Extending a lower bound as orbitals are added: one N–F σ bond and one N–N π bond of cis-difluorodiazene

cis-difluorodiazene (F₂N₂, SMILES F/N=N\F, with its heavy atoms numbered from the left). Bond lengths in Å: N2–N3 1.16; N3–F4 1.40. We keep 4 electrons in 4 localized RHF/6-31G orbitals, and freeze the other 28. Filled in the mean field: 1 = σ(N3–F4), 2 = π(N2–N3). Empty: 3 = π*(N2–N3), 4 = σ*(N3–F4).

Let a_p and b_p remove an up and a down electron from orbital p, and E_pq = a_p†a_q + b_p†b_q. Then H = Σ h_pq E_pq + ½ Σ (pq|rs) (E_pq E_rs − δ_qr E_ps) is defined by these rounded integrals, with h_pq = h_qp and (pq|rs) = (qp|rs) = (rs|pq). Any others are set to zero. That can drop small repulsion integrals, apart from their mean field, which we add to h. With that and the rounding, this H is only a model of the active space. Energies are in millihartree.
h11 = −2648, h22 = −2011, h33 = −1649, h44 = −1790, h14 = −108, h23 = 209
(11|11) = 792, (11|22) = 398, (11|33) = 418, (11|44) = 705, (22|22) = 557, (22|33) = 561, (22|44) = 449, (33|33) = 585, (33|44) = 473, (44|44) = 702
(12|12) = 11, (13|13) = 12, (14|14) = 216, (23|23) = 183, (24|24) = 15, (34|34) = 20
(11|14) = −84, (11|23) = −110, (22|14) = 102, (33|14) = 103, (44|23) = −123
(12|13) = −11, (12|24) = 12, (12|34) = −13, (13|24) = −12, (13|34) = 13, (14|23) = −46, (24|34) = −15

We have numbered the empty orbitals roughly in order of falling occupation, from a preliminary diagonalization of the whole active space. We begin with orbitals 1 to 3, dropping every term of H that has another, and then bring back orbital 4. H, E₀, the operators and the sums over orbitals always refer to the orbitals kept so far.

E₀ is the lowest energy of this finite-basis H for 4 electrons with total spin 0. ⟨H⟩ is linear in the moments γ_pq = ⟨E_pq⟩ and Γ(pq|rs) = ⟨E_pq E_rs⟩ − δ_qr γ_ps, the spin-free one- and two-electron reduced density matrices (RDMs). As H is real, we can take the state to be real, with γ_pq = γ_qp and Γ(pq|rs) = Γ(rs|pq) = Γ(qp|sr). Minimizing ⟨H⟩ over all values of the moments that meet a chosen set of necessary conditions is a semidefinite program, and gives a lower bound (the variational 2-RDM method, or bootstrap).

Our operators are the excitations E_pq, the triplet excitations M_pq = √6 b_p†a_q, the singlet pairs S_pq = b_q a_p + b_p a_q, the triplet pairs T_pq = √6 a_q a_p, the hole pairs S† and T†, and c_p = √2 a_p and c†. The square roots only clear fractions. Averaging a state over all directions of its spin leaves γ and Γ unchanged, so we always do so, for trial states too. Then γ and Γ determine the averages of our operators' products. Normal ordering gives
⟨E_pq†E_rs⟩ = δ_pr γ_qs + Γ(qp|rs)
⟨M_pq†M_rs⟩ = 3δ_pr γ_qs − Γ(qp|rs) − 2Γ(qs|rp)
⟨T_pq†T_rs⟩ = Γ(pr|qs) − Γ(ps|qr)
For holes, add 2δ_pq w_rs + 2δ_rs w_pq − δ_ps w_rq − δ_rq w_ps to each Γ(pq|rs), where w = δ − γ.

The N-representability conditions that we impose are:
- Sum rules, two for the number of electrons and one for the total spin: Σ γ_pp = 4, Σ_r Γ(pq|rr) = 3γ_pq and Σ_r Γ(pr|rq) = 0.
- Box bounds: 0 ≤ γ_pp ≤ 2, 0 ≤ Γ(pp|qq) ≤ 4, and any other γ is within ±1 and Γ within ±2.
- ⟨A†A⟩ ≥ 0 for each single operator A above.
- The square O†O has ⟨O†O⟩ ≥ 0 for every real combination O of the operators in a chosen basis, so that their moment matrix ⟨A†B⟩ is positive semidefinite. It has a block for each type of operator, and the constant 1 counts as type E. Complete blocks give the P (S, T), Q (S†, T†) and G (E, M) conditions. With only two holes, as at the start, Q alone would already be exact.

This H is small enough to diagonalize, so we do that first. To make a trial state, we take the main kets of the exact lowest state, and optimize and round their amplitudes. This trial state, which we don't normalize, gives an upper bound. In its kets, pq creates the singlet pair a_p†b_q† + a_q†b_p†, and pp creates a_p†b_p†.
ψ = 100|11 22⟩ − 21|11 33⟩
Its energy is U ≈ −6437.557, and its correlation energy, counted from its first ket, is 39. The orbitals hold 2.00, 1.92 and 0.08 electrons. By the gap we mean U minus the lower bound, and by a gain or loss a rise or fall of the lower bound. We also solve with complete blocks beforehand, and use that bound and E₀ to judge our progress and decide when to stop.

We start with the operators that come nearest to annihilating ψ, those whose ⟨A†A⟩ in ψ is under 0.3 times its average over all states with this number and spin:
Block E: E12, E13, E21, E23, E33
Block M: all but M31 and M32
Block S: S13, S23, S33
Block S†: all but S33†
Block T: T13, T23
Block c: c3
Block c†: c1†, c2†
The bound is then −6789.

At each step we look for single operators or small groups that would rule out the current minimizer, and shortlist them, mainly by cheap estimates that use ψ. We try each candidate by solving again, and keep the one that raises the bound most per operator. Those that we show or work through are picked afterwards: the winner, and a sample that favours large gains and violations. Choices are made before rounding, and ties or very near ties are broken arbitrarily. Gains, losses and computed bounds follow from the rounded gaps, so a very small gain or loss shows as zero. Moments, matrix entries, weights and other diagnostics are each rounded from unrounded values, so they can disagree in the last digits, or show as zero when small. Numbers are computed in floating point unless they are called proved. Proved bounds are rounded outwards, and the windows between them come from the printed numbers, as do percentages. By the minimizer we mean the optimal moments, taken near their analytic centre if they aren't unique.

The dual solution is a certificate: it writes ⟨H⟩ as the bound plus nonnegative terms, such as weighted squares. A term's slack is its value in ψ, so the slacks add up to the gap and show where the bound, or ψ, falls short. In a tight certificate, an operator's square can therefore have a large weight only if the operator nearly annihilates ψ. A certificate's split into squares isn't unique, so squares that we quote in different places can come from different splits. In tables, O combines the new operators, and perhaps some already in the basis, so that its square has a negative average at the minimizer.

Step 1. The gap is 351. We try 8 candidates, and show 7.
Terms with most slack, taking at most one from each block: 183(2 + Γ(23|23)) has 292.
The off-diagonal moments that lower the minimizer's energy most, relative to ψ, are Γ(23|23) = −2 (−0.40 in ψ; coefficient 183 in ⟨H⟩, counting every term with this moment) and Γ(13|13) = −2 (0.00 in ψ; coefficient 12 in ⟨H⟩).
add | O | ⟨O†O⟩ | in ψ | gain
E31 | E13 + 0.6 E31 | −1.7 | 0.69 | 23
E32 | E23 + 0.6 E32 | −1.7 | 0.29 | 309
M31 | M13 − 0.6 M31 | −5.0 | 2.1 | 23
M32 | M23 − 0.6 M32 | −5.0 | 0.87 | 327
S11 | S33 + 0.6 S11 | −3.4 | 1.6 | 23
S11, S22 | S33 + 0.5 S11 + 0.5 S22 | −6.0 | 1.3 | 351
S33† | S11† + 0.6 S33† | −3.4 | 1.4 | 351
We keep S33†, which puts a singlet pair into π*(N2–N3). To see why S22† and S33† go together, note that S22†|11 33⟩ = S33†|11 22⟩. These kets have amplitudes −21 and 100 in ψ, so they cancel in S22† + 0.21 S33†. Its square averages to 0 in ψ, against 0.17 for S22† alone. The new certificate has S33† in the square of S22† + 0.21 S33† + 0.07 S11†, with weight 217, and its cross terms with S33† supply all of the coefficient 183 of Γ(23|23) in ⟨H⟩.

With 1 operator added, the gap is 0.042. We stop here, and accept this gap against the 0.042 that complete blocks would leave. We try removing each operator in turn, and drop 20 that add little. We keep these, with a gap of 0.042:
Complete blocks: S†

The sum-of-squares certificate for the conditions that we chose, rounded to rational numbers and verified in exact arithmetic, proves E₀ ≥ −6437.600.

With the trial state, we have proved −6437.600 ≤ E₀ ≤ −6437.556, a window of 0.044, or 0.11% of ψ's correlation energy. Our earlier diagonalization gave E₀ ≈ −6437.599, so the lower bound is off by 0.001 and the upper by 0.043.

Now bring back orbital 4, σ*(N3–F4). That can lower E₀, so the last lower bound need not hold.

As before, we first diagonalize H, solve with complete blocks, and make a trial state:
ψ = 50|11 22⟩ − 10|11 33⟩ − 6|22 44⟩ − |12 34⟩ + |33 44⟩
Its energy is U ≈ −6464.855, and its correlation energy, counted from its first ket, is 66. The orbitals hold 1.97, 1.92, 0.08 and 0.03 electrons.

With the basis that we have, the bound is −9242.

No operator in the basis acts on the new orbital yet. So for as long as box bounds account for over 30% of the gap, we try whole classes of operators that do, and keep the class that gains most per operator if it closes at least a fifth of the gap. The gap is 2777.
Terms with most slack: 204(2 − Γ(11|14)) has 408; 216(2 + Γ(14|14)) has 381.
Off the diagonal, the energy is lowered most by γ23 = −1 (0.00 in ψ; coefficient 418 in ⟨H⟩), Γ(14|33) = −2 (0.00 in ψ; coefficient 206 in ⟨H⟩) and Γ(14|22) = −2 (0.00 in ψ; coefficient 204 in ⟨H⟩).
add | gain
E14, E24, E34 | 90
E14, E24, E34, E41, E42, E43, E44 | 790
E41, E42, E43 | 0
M14, M24, M34 | 207
M14, M24, M34, M41, M42, M43, M44 | 1034
M41, M42, M43 | 200
S14, S24, S34, S44 | 474
S14†, S24†, S34†, S44† | 2375
T14, T24, T34 | 0
T14†, T24†, T34† | 21
We keep S14†, S24†, S34† and S44†.

We try the classes once more, but the one that gains most per operator would close less than a fifth of the gap, so we leave it out.

Step 1. The gap is 402. We try 22 candidates, and show 13.
(a) The minimizer has Γ(23|44) = 2 (0.00 in ψ; coefficient −246 in ⟨H⟩) and Γ(14|32) = 1.93 (−0.01 in ψ; coefficient −92 in ⟨H⟩). For A = E23, B = E14, C = E44 and D = E32,
⟨A†A⟩ = γ33 + Γ(23|32) = 0.14
⟨A†B⟩ = Γ(14|32) = 1.93, ⟨B†B⟩ = γ44 + Γ(14|41) = 0.05
⟨A†C⟩ = Γ(23|44) = 2, ⟨B†C⟩ = Γ(14|44) = 0.12, ⟨C†C⟩ = γ44 + Γ(44|44) = 0.04
⟨A†D⟩ = Γ(23|23) = −0.45, ⟨B†D⟩ = Γ(14|23) = 2, ⟨C†D⟩ = Γ(23|44) = 2, ⟨D†D⟩ = γ22 + Γ(23|32) = 1.89
So O = A − 0.9B − 0.9C + 0.7D has ⟨O†O⟩ = −11, against 0.5 in ψ.
Adding E14, E23, E32 and E44 would constrain Γ(14|23) and Γ(23|44), whose box-bound terms have slack 121 + 36 = 157. They gain 296.
(b) The minimizer has Γ(14|32) = 1.93 (−0.01 in ψ; coefficient −92 in ⟨H⟩), γ22 = 1.87, γ33 = 0.13, Γ(11|22) = 3.66, Γ(12|21) = −1.83, Γ(12|34) = −2, Γ(33|44) = 0.04 and Γ(34|43) = 0.04. For O = M12 + M43,
⟨O†O⟩ = [3γ22 − 2Γ(11|22) − Γ(12|21)] + [3γ33 − 2Γ(33|44) − Γ(34|43)] − 2[Γ(12|34) + 2Γ(14|32)] = 0.12 + 0.27 − 3.72 = −3.33, against 0.31 in ψ.
Adding M12 and M43 would constrain Γ(12|34), whose box-bound term has slack 134. They gain 104.
(c) The minimizer has γ11 = 1.96 and γ44 = 0.04. For O = E21 + E34,
⟨O†O⟩ = [γ11 + Γ(12|21)] + [γ44 + Γ(34|43)] + 2Γ(12|34) = 0.13 + 0.08 − 4.00 = −3.79, against 0.16 in ψ.
Adding E21 and E34 would constrain Γ(12|34), whose box-bound term has slack 134. They gain 124.
Gains from other candidates: E12 and E43 → 126; E14 and E32 → 114; E23 and E41 → 96; M12, M21, M34 and M43 → 140; M12, M34 and M43 → 136; M14 and M23 → 122; M34 and M43 → 31; S33 and S44 → 31; T13 and T24 → 122; T13† and T24† → 122.
We keep E14, E23, E32 and E44.

Step 2. The gap is 105.5. We try 22 candidates, and show 8.
(a) The minimizer has Γ(34|34) = −1.83 (0.00 in ψ; coefficient 20 in ⟨H⟩), γ33 = 0.13, γ44 = 0.07, Γ(33|44) = 0.11 and Γ(34|43) = −0.01. For O = M34 − M43,
⟨O†O⟩ = [3γ44 − 2Γ(33|44) − Γ(34|43)] + [3γ33 − 2Γ(33|44) − Γ(34|43)] + 6Γ(34|34) = 0.00 + 0.18 − 10.98 = −10.80, against 0.3 in ψ.
Adding M34 and M43 gains 25.7.
(b) The minimizer has Γ(23|33) = −0.28 (0.00 in ψ; coefficient 0 in ⟨H⟩), γ22 = 1.87, γ23 = −0.09, Γ(23|23) = −0.41, Γ(23|32) = 0.02 and Γ(33|33) = 0.07. For O = E23 + 0.9 E33 + 0.4 E32,
⟨O†O⟩ = [γ33 + Γ(23|32)] + 0.81[γ33 + Γ(33|33)] + 0.16[γ22 + Γ(23|32)] + 1.8Γ(23|33) + 0.8Γ(23|23) + 0.72[γ23 + Γ(23|33)] = 0.15 + 0.16 + 0.30 − 0.50 − 0.33 − 0.27 = −0.49, against 0.20 in ψ.
Adding E33 gains 39.2.
(c) The minimizer has γ23 = −0.09 (0.00 in ψ; coefficient 418 in ⟨H⟩) and Γ(12|31) = −0.09 (0.00 in ψ; coefficient −22 in ⟨H⟩). For A = T12† and B = T13†,
⟨A†A⟩ = 6 − 3γ11 − 3γ22 + Γ(11|22) − Γ(12|21) = 0.12
⟨A†B⟩ = −3γ23 + Γ(11|23) − Γ(12|31) = 0.37, ⟨B†B⟩ = 6 − 3γ11 − 3γ33 + Γ(11|33) − Γ(13|31) = 0.10
So O = A − B has ⟨O†O⟩ = −0.52, against 0.086 in ψ.
Adding T12† and T13† gains 12.5.
Gains from other candidates: E41 → 17.9; M23 and M33 → 21.5; M24 and M34 → 28.9; S33 and S44 → 26.0; T14† and T23† → 3.9.
We keep E33, which counts the electrons in π*(N2–N3).

Step 3. The gap is 66.3. We try 22 candidates.
Slack in each block or other part of the certificate, leaving out any that rounds to zero: box bounds 4, single operators 1, E 19, S† 42.
Off the diagonal, the energy is lowered most by Γ(12|43) = 1.99 (0.00 in ψ; coefficient −26 in ⟨H⟩), Γ(34|34) = −1.90 (0.00 in ψ; coefficient 20 in ⟨H⟩) and Γ(11|23) = 0.15 (0.00 in ψ; coefficient −220 in ⟨H⟩).
As a check, we then solve for each operator not yet in block E, with these gains: the constant → 1.3; E11 → 2.3; E12 → 0.0; E13 → 0.0; E21 → 0.0; E22 → 0.5; E24 → 0.0; E31 → 0.0; E34 → 0.0; E41 → 17.9; E42 → 0.0; E43 → 0.0.
The best of these is also the best of our candidates. We keep E41, which moves an electron from σ(N3–F4) to σ*(N3–F4). Note that E14|22 44⟩ = E41|11 22⟩. These kets have amplitudes −6 and 50 in ψ, so they cancel in E14 + 0.12 E41. Its square averages to 0.00080 in ψ, against 0.029 for E14 alone. The new certificate has E41 in the square of E14 − 0.22 E23 − 0.21 E44 + 0.14 E41 + …, with weight 383, and its cross terms with E41 supply 107 of the coefficient 216 of Γ(14|14) in ⟨H⟩.

If a square averages to −v at the minimizer, forcing it up to zero should raise the bound by about kv²/2, where k is its stiffness. A new operator often gains more than that, since it allows other squares too. One extra solve gives the stiffness of every square: 1/k = gᵀ(∇²Φ)⁻¹g, where g is the gradient of that average with respect to the independent moments, and Φ = −μ Σ log det is the interior-point solver's barrier, summed over the blocks and scalar inequalities, at the central path's point with μ = gap/200. These estimates can be a poor guide, so we leave them out at steps where box bounds account for much of the gap, and out of a step's table, or its set of worked examples, if that has an estimate far above the gap.

Step 4. The gap is 48.4. We try 22 candidates, and show 7.
Terms with most slack: the square of S14† + 0.95 S22† − 0.95 S23† + 0.94 S33† + … with weight 6.8 has 31.
add | lowest eigenvector of the enlarged matrix | eigenvalue −v | eigenvector's square in ψ | k | kv²/2 | gain
E12, E34, E43 | 0.7 E34 − 0.5 E12 + 0.5 E43 | −2.7 | 0.03 | 15 | 55 | 23.1
E21, E34, E43 | 0.7 E43 − 0.5 E21 + 0.5 E34 | −2.7 | 0.05 | 16 | 58 | 23.2
E21, E43 | 0.7 E21 − 0.7 E43 | −1.9 | 0.08 | 9.3 | 17 | 3.8
M34, M43 | 0.7 M34 − 0.7 M43 | −5.6 | 0.15 | 8.4 | 132 | 20.2
S33, S44 | 0.7 S44 + 0.7 S33 | −3.7 | 0.10 | 19 | 130 | 19.8
T14, T23 | 0.7 T14 − 0.7 T23 | −4.0 | <0.01 | 2.3 | 18 | 4.0
T14†, T23† | 0.7 T14† − 0.7 T23† | −4.0 | <0.01 | 2.3 | 18 | 4.0
We keep M34 and M43. The new certificate has M43 in the square of M34 − 0.15 M43, with weight 15, and its cross terms with M43 supply 13 of the coefficient 20 of Γ(34|34) in ⟨H⟩.

Step 5. The gap is 28.15. We try 22 candidates, and show 7.
Slack by part: box bounds 4.0, single operators 1.1, E 11.2, M 1.3, S† 10.6.
Terms with most slack: the square of E23 + 0.49 E33 + 0.29 E32 − 0.26 E14 + … with weight 162 has 9; the square of S23† − 0.84 S14† − 0.71 S11† − 0.7 S22† + … with weight 26 has 6.
add | eigenvector | −v | in ψ | k | kv²/2 | gain
M12 | 0.7 M34 − 0.7 M12 | −2.0 | 0.08 | 15 | 30 | 4.01
M21 | 0.7 M43 − 0.7 M21 + … | −1.7 | 0.23 | 13 | 19 | 3.36
M24 | 0.8 M24 + 0.6 M43 + 0.2 M34 | −0.47 | 0.090 | 59 | 6.5 | 7.09
S23, S44 | 0.7 S44 − 0.7 S23 | −0.37 | 0.028 | 140 | 10 | 5.16
T14, T23 | 0.7 T14 − 0.7 T23 | −4.0 | <0.01 | 3.8 | 30 | 3.98
T12†, T13† | 0.7 T12† − 0.7 T13† | −0.17 | 0.040 | 180 | 2.6 | 3.48
T14†, T23† | 0.7 T14† − 0.7 T23† | −4.0 | <0.01 | 3.8 | 30 | 3.98
We keep M24, which moves an electron from σ*(N3–F4) to π(N2–N3) and flips its spin. Since M24 takes an electron from the nearly empty σ*(N3–F4), it nearly annihilates ψ, and its square averages to only 0.0045 there. The new certificate has M24 in the square of M24 + 0.84 M34 + 0.14 M43, with weight 36, and its cross terms with M24 supply −29 of the coefficient −30 of Γ(24|34) in ⟨H⟩.

Steps 6 to 8, showing only what we keep:
step | gap | add | O | ⟨O†O⟩ | in ψ | gain
6 | 21.06 | M13 | M13 + M24 | −3.8 | 0.01 | 5.22
7 | 15.84 | S22, S23, S33 | S23 + S33 + 0.3 S22 | −0.17 | 0.040 | 4.57
8 | 11.27 | E11 | E14 + 0.15 E41 − 0.06 E11 − 0.05 E32 | −0.012 | 0.018 | 1.56

With 18 operators added, the gap is 9.71. We stop here to keep the program small. We try removing each operator in turn, but drop none.

The sum-of-squares certificate for the conditions that we chose, rounded to rational numbers and verified in exact arithmetic, proves E₀ ≥ −6474.57. These are some of its main squares:
weight | operator | slack
419 | E14 − 0.19 E44 + 0.14 E41 − 0.07 E23 + … | 2.2
178 | S11† − 0.54 S14† + 0.14 S44† − 0.03 S23† + … | 0.4
117 | E23 + 0.21 E32 − 0.15 E44 + 0.05 E33 + … | 0.4
110 | S22† + 0.51 S23† + 0.21 S33† + 0.07 S14† + … | 0.5
62 | S23 + 0.84 S33 + 0.17 S22 | 0.1
Since E14 puts an electron into the nearly full σ(N3–F4), it nearly annihilates ψ, and its square averages to only 0.029 there.

With the trial state, we have proved −6474.57 ≤ E₀ ≤ −6464.85, a window of 9.72, or 15% of ψ's correlation energy. Our earlier diagonalization gave E₀ ≈ −6465.60, so the lower bound is off by 8.97 and the upper by 0.75.

Here is a summary, with the gaps that complete blocks would leave, alone and with the T1 and T2 conditions (⟨O†O + OO†⟩ ≥ 0 for every cubic O):
orbitals | operators kept | gap | with P, Q and G | with T1 and T2 too
3 | 6 | 0.042 | 0.042 | 0.042
4 | 24 | 9.71 | 2.507 | 0.760